Inner projections for two particles on a sphere, with dipolar repulsion

Two spin-½ fermions on the surface of a sphere in ℝ³ have H = −½(∇₁² + ∇₂²) + V, with V = 20/r³ along the chord r, for unit radius. E is the lowest level of symmetry ¹Fᵉ, whose states are functions of r times (ζ₁z₂ − ζ₂z₁)(ζ₁² − ζ₂²), with ζ = x + iy.

Bounds are rounded outwards (lower ones down, upper ones up). Gaps come from the printed numbers.

Write the state as f(r) times the free state with orbital momenta 1 and 3. On f, H = 7 + K + V, and means ⟨…⟩ have the weight r⁵(4 − r²)² on [0, 2]. Here Krᵏ = ¼k(k + 10) rᵏ − k(k + 4) rᵏ⁻², so Kr = −5/r + (11/4)r and Kr² = −12 + 6r². Its levels are 0, 6, 14, 24, … ⟨Krᵏ⟩ = 0 and ⟨r⟩ = 320/231 give ⟨r⁻¹⟩ = 16/21, ⟨r²⟩ = 2, ⟨r³⟩ = 1280/429, ⟨r⁴⟩ = 32/7, ⟨r⁵⟩ = 1024/143, ⟨r⁶⟩ = 80/7 and ⟨r⁷⟩ = 4096/221.

Schwarz's inequality gives V ≥ |g⟩⟨g|/⟨g²/V⟩ for any g. Choosing g = (K − ε)f makes this weaker repulsion solvable: it lifts as many of K's levels above ε as the quadratic form G = ⟨fg⟩ + ⟨g²/V⟩ has negative directions. Try f = 1, with Kf = 0 and 1/V = r³/20:
⟨r³f²⟩ = ⟨r³⟩ = 1280/429.
So G = (64/429)ε² − ε, negative from 0 to 6.703. K's next level is 6, so this proves only E − 7 ≥ 6.

At ε = 6.564, two levels must be lifted:
f = 1 + 0.049r − 0.45r²
g = −0.245/r − 1.164 − 0.186886r + 0.2538r²
⟨fg⟩ ≈ −0.2450
⟨g²/V⟩ ≈ 0.1544;
f = 1 − 3.4r + 3.2r²
g = 17/r − 44.964 + 12.9676r − 1.8048r²
⟨fg⟩ ≈ ⟨17/r − 102.764 + 220.2452r − 189.77944r² + 47.63264r³ − 5.77536r⁴⟩ ≈ −48.5499
⟨g²/V⟩ ≈ ⟨14.45r − 76.4388r² + 123.13298r³ − 61.375677r⁴ + 16.523035r⁵ − 2.3403924r⁶ + 0.16286515r⁷⟩ ≈ 48.5450.
G ≈ [[−0.0906, 0.00205], [0.00205, −0.0049]] is negative definite, so E − 7 ≥ 6.564. Bazley's projection on 1, 2, 4, 8 and 16 of K's eigenfunctions gives 6.000, 6.541, 6.56427, 6.56507847 and 6.565079036.

Building f from the first n of 1, r, r², …, with Rayleigh–Ritz in the same, encloses E − 7. Gaps are relative to V's shift of this level, about 6.57.
n | lower | upper | gap | time
2 | 5.99 | 6.95 | 15% | 10 ms
3 | 6.5645 | 6.5676 | 0.047% | 10 ms
4 | 6.56492 | 6.56547 | 0.0084% | 20 ms
6 | 6.5650775 | 6.5650798 | 3.5×10⁻⁵% | 20 ms
8 | 6.56507895 | 6.56507925 | 4.6×10⁻⁶% | 30 ms
12 | 6.56507904089 | 6.56507904153 | 9.7×10⁻⁹% | 60 ms
So 13.56507904089 ≤ E ≤ 13.56507904153.